Weighted clusters for the SU(3) Heisenberg model on the ruby lattice with centred squares, J = (1, 1, 1)

SU(3) spins, each with three colours, sit on the infinite ruby lattice with centred squares. Its 2D cell has nine sites (A1 to A6, B1 to B3), and A4(0,1) is A4 shifted by (0,1) cells. Each cell's 24 bonds form three symmetry classes:
class 1, J₁ = 1: A1–A3, A1–A5, A2–A4, A2–A6, A3–A5, A4–A6 (making triangles)
class 2, J₂ = 1: A1–A2, A1–A4(0,1), A2–A3(−1,0), A3–A6(0,1), A4–A5(−1,0), A5–A6 (making hexagons)
class 3, J₃ = 1: A1–B1, A1–B2, A2–B1, A2–B3(−1,0), A3–B2, A3–B3, A4–B2(0,−1), A4–B3(−1,0), A5–B1, A5–B3, A6–B1, A6–B2(0,−1) (spokes, making a connected net)
H = Σ J Pᵢⱼ counts each bond once. Pᵢⱼ swaps two sites' colours. Bound the ground-state energy per site, e.

Bounds are rounded outwards (lower ones down, upper ones up). Unless stated otherwise, gaps and percentages come from the printed numbers.

Let p₁, p₂, p₃ be the means of ⟨P⟩ over each class. Then e = (2/3)p₁ + (2/3)p₂ + (4/3)p₃. The contents of Young diagrams with at most three rows show 4p₃ ≥ −2 on a four-arm star (B1, A1, A2, A5, A6) and 2p₁ + 2p₂ + 2p₃ ≥ −2 on a six-arm star (A1, A2, A3, A5, B1, B2, A4(0,1)). Multiplying by 1/6 and 1/3 and summing gives e ≥ −1.0000.

Any state bounds e from above. These repeat a unit along the given cell vectors, perhaps with commuting or disjoint gates on top, so that interval arithmetic can evaluate them on the infinite lattice.
optimized unit | repeated by | e ≤
nine unentangled spins | (1,0) (0,1) | 10⁻⁶
one 9-site cluster | (1,0) (0,1) | −0.5417
one 10-site and one 8-site cluster joined by four 3-site gates | (1,0) (1,−2) | −0.6021

For Anderson's cluster bound, spread one cell's total couplings, 6 for p₁, 6 for p₂ and 12 for p₃, over the matching terms in a cluster, to make an operator W. Averaged over its symmetry copies, ⟨W⟩ = 9e in the ground state, so e ≥ λ/9 for its lowest eigenvalue λ. The weights can be tuned, and other terms added with weights that cancel over equivalent places, since neither changes that average. These are five of 38 clusters tried with tuned weights, each the best trade-off of bound and simplicity in its size range, except IV, picked as a weaker contrast:
I, a class-3 bond with four of its six neighbours: A1, B1, A5, A2, A3, B2
II, a class-3 bond with its six neighbours: A1, B1, A5, A2, A6, A3, B2, A4(0,1)
III, A1 with its six neighbours and two further sites: A1, A3, A5, B1, B2, A2, A4(0,1), A6, A6(0,1)
IV, B1 with its four neighbours and four further sites: B1, A1, A2, A5, A6, B2, B3, B2(0,−1), B3(−1,0)
V, A1 with its six neighbours and four further sites: A1, A3, A5, B1, B2, A2, A4(0,1), A6, A6(0,1), A4, A2(0,1)

The table has certified lower bounds on e, with the number of free weights in brackets. The gap is from a row's best bound to the best trial state's energy, relative to 1.4910, that state's depth below the infinite-temperature energy 8/9.
cluster | sites | bonds by class | equal weights | tuned weights | added pair terms | added three-site terms | gap | seconds
I | 6 | 3+1+5 | −1.4809 | −1.1424 (6) | −1.1424 (7) | −1.1311 (12) | 35% | 0.2
II | 8 | 4+3+7 | −1.1611 | −0.9576 (11) | −0.9476 (17) | −0.9390 (43) | 23% | 2
III | 9 | 5+4+8 | −1.2267 | −0.9473 (6) | −0.9362 (8) | −0.9154 (18) | 21% | 2
IV | 9 | 2+2+8 | −1.1641 | −1.1630 (1) | −1.1588 (2) | −1.1587 (3) | 37% | 0.6
V | 11 | 9+4+8 | −1.1836 | −0.9348 (8) | −0.9060 (13) | not run | 20% | 10
On V, tuned weights close 43% of the gap from −1.1836 and added pair terms 5.0%. The 8 sites of II beat the 9 of IV by 0.2197.

Number the sites of V from 1 to 11. Each row's terms share its weight evenly.
for | terms | equal weight | mean in a ground state of that W | tuned weight
p₁ | 1–2, 1–3 | 4/3 | 0.132 | 5.07
p₁ | 2–3 | 2/3 | 0.108 | 0.26
p₁ | 6–8, 7–9 | 4/3 | 0.093 | 0.05
p₁ | 6–10, 7–11 | 4/3 | −0.624 | 0.23
p₁ | 8–10, 9–11 | 4/3 | −0.227 | 0.39
p₂ | 1–6, 1–7 | 3 | −0.558 | 5.86
p₂ | 2–9, 3–8 | 3 | −0.887 | 0.14
p₃ | 1–4, 1–5 | 3 | −0.202 | 8.21
p₃ | 2–5, 3–4 | 3 | −0.712 | 0.93
p₃ | 4–6, 5–7 | 3 | −0.275 | 0.83
p₃ | 4–8, 5–9 | 3 | −0.663 | 2.03
Equal weights let p₃ be −0.712 on 2–5 but −0.202 on the equivalent 1–4. Tuning gives these two terms the weights 0.47 and 4.1, and both means become −0.439 in a mixture of the tuned W's lowest states. For the Young diagrams [5,3,3], [4,4,3], [5,4,2], [6,3,2], [5,5,1], W's lowest levels are −8.4142, −8.4127, −8.3198, −8.2696, −8.1667, and no other sector goes below the least of them. With these rounded weights, interval Cholesky factorization proves W ≥ −8.4143, so e ≥ −0.9350. The table's −0.9348 comes from a separate certificate, with the weights tuned to seven decimals.

That optimum still tells apart operators that the lattice makes equivalent. Added terms equalize the sets (a) and (b) in turn, each the best of up to four tried, using four of the five further free weights.
set | added terms | mean just before its turn | weight
(a) | P on 1–10, 1–11 | 0.276 | 0.94
(a) | P on 2–6, 3–7 | 0.130 | 0.05
(a) | P on 2–8, 3–9 | −0.164 | −0.96
(a) | P on 2–11, 3–10 | 0.025 | −0.03
(b) | P on 1–8, 1–9 | 0.822 | −0.61
(b) | P on 2–7, 3–6 | 0.911 | 0.61
The eleven earlier weights are now 5.32, 0.22, 0.24, 0.17, 0.05, 6.1, −0.1, 8.46, 1.05, 0.91, 1.58. With this rounding, W ≥ −8.1565, so e ≥ −0.9063, a gain of 0.0287. With unrounded weights, the two steps bring 88% and 12% of the gain. The table's −0.9060 comes from a separate certificate, with all 13 free weights tuned to seven decimals.

The best lower bound is the table's entry for V with added pair terms, whose certificate isn't printed. So −0.9060 ≤ e ≤ −0.6021, which is 0.6021 to 0.9060 below the unentangled state's 0. Diagonalizing 9 sites with periods (1,0) (0,1) gives an uncertified −0.9388, which the lower bound rules out for the infinite lattice.
uncertified mean | optimum of cluster V | best trial state | difference × coefficient in e
p₁ | −0.1690 | −0.1669 | 0.0014
p₂ | −0.3255 | −0.0617 | 0.1759
p₃ | −0.4322 | −0.3373 | 0.1265
The last column adds up to 0.3038, which differs from cluster V's gap of 0.3039 owing to rounding.

Retuning cluster III, without added terms, at other values of J₂ gives these bounds, beside its uncertified means:
J₂ | e ≥ | p₁ | p₂ | p₃
0.25 | −0.8757 | −0.44 | 0.02 | −0.44
0.5 | −0.8846 | −0.39 | −0.10 | −0.44
0.75 | −0.9084 | −0.33 | −0.19 | −0.44
1.25 | −1.0005 | −0.16 | −0.36 | −0.45
1.5 | −1.0649 | −0.10 | −0.41 | −0.44
2 | −1.2199 | −0.01 | −0.52 | −0.39
Used as a trial state at another J₂, the original ground state has energy e + ((2/3)p₂)(J₂ − 1), which can't be below that row's bound. Since e ≤ −0.6021, J₂ = 2 gives p₂ ≥ (−1.2199 + 0.6021)/(2/3) ≥ −0.927 and J₂ = 0.25 gives p₂ ≤ (−0.8757 + 0.6021)/(−0.5) ≤ 0.548.